Glauber dynamics of the three-state Potts model on the honeycomb lattice

Every site of the honeycomb lattice (each site has 3 neighbours) has a colour a, b or c. A configuration's weight has a factor 1/2 per bond with equal colours and 2 per a. At rate 1 each site is redrawn given the rest. Bound the generator's least nonzero decay rate Δ, for all large periodic systems whose sides are multiples of 6 cells.

All bounds and ranges are rounded outwards (lower limits down, upper ones up). The percentage width comes from the printed bounds.

Dobrushin's bound. A one-site difference between two coupled copies heals at rate 1. It spreads to a neighbour no faster than its influence, the total variation by which it changes that neighbour's law. So Δ ≥ 1 − Σ influence. Throughout, outside neighbours are treated as independent, even if shared or adjacent, which only adds cases. A site's law, as one neighbour (the partner) changes, with one row for each value of its odds, up to symmetry:
other neighbours | odds a:b:c without the partner | odds if the partner is a, b, c | influence
aa | 1:2:2 | 1:4:4, 1:1:2, 1:2:1 | 1/4
bc | 4:1:1 | 2:1:1, 8:1:2, 8:2:1 | 5/22
bb | 8:1:4 | 4:1:4, 16:1:8, 8:1:2 | 28/99
Here 1 − (3·28/99) gives Δ ≥ 5/33.

Pairs. Minus the generator is a sum H of projectors hₓ = 1 − (conditional average over site x), which commute unless adjacent, so H² ≥ H + Σ{h,h′} over bonds. Also {h,h′} ≥ −c(h + h′), with c the two sites' maximal correlation given the rest. The largest distinct values:
their odds without each other | joint weights | c²
1:2:2, 1:2:2 | [[1,4,4], [4,4,8], [4,8,4]] | 1/16
2:1:2, 8:1:4 | [[16,4,16], [16,1,8], [32,4,8]] | 0.0685
2:1:2, 4:1:1 | [[8,4,4], [8,1,2], [16,4,2]] | (26 + √226)/792
8:1:4, 8:1:4 | [[64,16,64], [16,1,8], [64,8,16]] | 0.0756
8:1:4, 4:1:1 | [[32,16,16], [8,1,2], [32,8,4]] | 0.0571
4:1:1, 4:1:1 | [[16,8,8], [8,1,2], [8,2,1]] | 25/484
So c ≤ 0.275. Then 1 − (3·0.275) gives Δ ≥ 7/40.

The coefficient of h may depend on the other sites, which h leaves alone. An exact check shows {h,h′} + ah + a′h′ ≥ 0 with these a, listed by the site's odds without its partner, for partner a, b, c:
1:2:2 → 0.25, 0.26, 0.26; 2:1:2 → 0.25, 0.26, 0.25; 2:2:1 → 0.25, 0.25, 0.26; 8:1:4 → 0.23, 0.25, 0.39; 4:1:1 → 0.26, 0.18, 0.18; 8:4:1 → 0.23, 0.39, 0.25
Over its bonds, a site's a add up, for example, to 0.26 + 2·0.25 = 0.76 amid aab; 0.26 + 2·0.25 = 0.76 amid aac; 2·0.26 + 0.23 = 0.75 amid abb; 0.25 + 0.25 + 0.26 = 0.76 amid abc; 2·0.26 + 0.23 = 0.75 amid acc; 0.39 + 2·0.18 = 0.75 amid bbc; 2·0.18 + 0.39 = 0.75 amid bcc. The largest possible sum is 0.76, so Δ ≥ 0.24.

Clusters. A semidefinite program shares the products in H² among the bonds and the connected sets of k sites, so that each set's Σb{h,h′} + Σah is ≥ 0 for every boundary. Then Δ ≥ 1 − Σa, summed over the sets that contain a site.
k | shapes | boundary cases | Δ ≥ (each a constant) | Δ ≥ (each a depends on the neighbours) | unknowns in the latter | seconds
2 | 1 | 21 | 0.175 | 0.253 | 18 | 0.03
3 | 1 | 84 | 0.235 | 0.322 | 56 | 0.7
Without the positive products of non-neighbours, k = 3 gives 0.306.

Upper bound. Δ ≤ ⟨H²⟩/⟨H⟩ for any test function. Take Σεₓuₓ, with u = 1, 0, 0 on a, b, c and ε alternating in sign. With dₓ = hₓuₓ, the ratio is 1 + 2Σ_bonds Re(ε*ε′)⟨dd′⟩/Σ_sites |ε|²⟨d²⟩. Each average lies between its extremes over all boundary conditions of a surrounding patch:
patch | ⟨d²⟩ | ⟨dd′⟩ | Δ ≤
6 sites (0.01 s) | 0.181 to 0.221 | 0.0359 to 0.0496 | 0.513
10 sites (0.04 s) | 0.193 to 0.216 | 0.0385 to 0.0476 | 0.466
12 sites (0.2 s) | 0.196 to 0.214 | 0.0399 to 0.0462 | 0.441
Per cell, the last is 1 + (−6·0.0399)/(2·0.214). So 0.322 ≤ Δ ≤ 0.441, a width of 27% of the upper bound.